Particular solutions in a convex hexagon

The vertices are A(0, 0), B(5, 0), C(6, 3), D(3, 4), E(2, 4) and F(0, 1), anticlockwise. Enclose the lowest eigenvalues of the continuum −∇² with hard walls.

Bounds are rounded outwards (lower ones down, upper ones up), and the relative error ε is rounded up.

In polar coordinates about a corner, with θ = 0 on the next side and continuous across the polygon, write [ν] = J_ν(1.07r) sin νθ. If ν is a multiple of 180°/angle, this vanishes on both adjacent sides. The sum u of the terms below solves −∇²u = 1.07²u exactly, and is fitted to be small on the walls. Every fit starts from an accurate finite-element estimate of the level.

corner | angle | terms | r, θ at (3, 2) | value there
A | 90° | −1.11[2] − 1.66[4] | 3.606, 33.7° | −0.713
B | 108.43° | 2.14[1.660] − 0.55[3.320] | 2.828, 63.4° | 1.080
C | 90° | −2.22[2] | 3.162, 36.9° | −1.004
D | 161.57° | 1.53[1.114] − 0.79[2.228] − 0.81[3.342] | 2.000, 90.0° | 1.006
E | 123.69° | 0.78[1.455] − 1.04[2.911] | 2.236, 60.3° | 0.395
F | 146.31° | 0.41[1.230] − 0.81[2.461] − 1.41[3.691] | 3.162, 108.4° | 0.238

side | u at its midpoint, corner by corner | proved bound on its size along the side
AB | −0.1371 + 0.1681 − 0.3642 + 0.3289 = −0.0043 | 0.0076
BC | −0.3529 + 0.0674 + 0.3778 − 0.0901 = 0.0022 | 0.0100
CD | 0.0082 + 0.2793 + 0.2705 − 0.5555 = 0.0025 | 0.011
DE | 0.4844 − 0.2975 − 0.0750 − 0.1067 = 0.0052 | 0.016
EF | −0.176 + 0.009 + 0.132 + 0.026 = −0.009 | 0.021
FA | −0.0111 + 0.6703 − 0.5700 − 0.0861 = 0.0031 | 0.0068

On the disc of radius 1.85 about (3, 2), the angular mean of u is 1.002 J₀(1.07r), whose square integrates to 1.002²π×1.85²(J₀² + J₁²), with J₀ = 0.236 and J₁ = 0.578 at the rim. So ‖u‖ ≥ 2.05. Then ε = (wall maximum)√area/‖u‖ ≤ 0.021√18/2.05 ≤ 0.044, and Moler–Payne puts a level between 1.07²/(1 ± ε), in [1.09, 1.20]. It is λ₁, since finite elements prove λ₂ ≥ 2.42. Longer sums, with the wavenumber refitted, give:

terms | relative error ε | lower | upper | time
16 | 0.032 | 1.107 | 1.181 | 0.2 s
24 | 0.00075 | 1.1434 | 1.1453 | 0.3 s
32 | 7.3×10⁻⁵ | 1.14426 | 1.14444 | 0.3 s
40 | 1.3×10⁻⁵ | 1.144337 | 1.144368 | 0.4 s
48 | 4.4×10⁻⁶ | 1.144347 | 1.144358 | 0.5 s

With one corner left out and all 32 terms placed at the others, ε is 0.017 without D (ν = 1.114), 0.0096 without E (ν = 1.455), 0.0077 without B (ν = 1.660), 0.0063 without F (ν = 1.230), 5.5×10⁻⁵ without C (ν = 2) and 5.2×10⁻⁵ without A (ν = 2).

Higher levels are enclosed in the same way, and numbered by finite-element bounds on their neighbours.

level | the one before ≤ | the next ≥ | ε, 48 terms | enclosure
2 | 1.15 | 3.18 | 1.4×10⁻⁵ | 2.444619 to 2.444688
3 | 2.45 | 4.09 | 7.1×10⁻⁶ | 3.217496 to 3.217542
4 | 3.22 | 5.16 | 3.2×10⁻⁵ | 4.15496 to 4.15524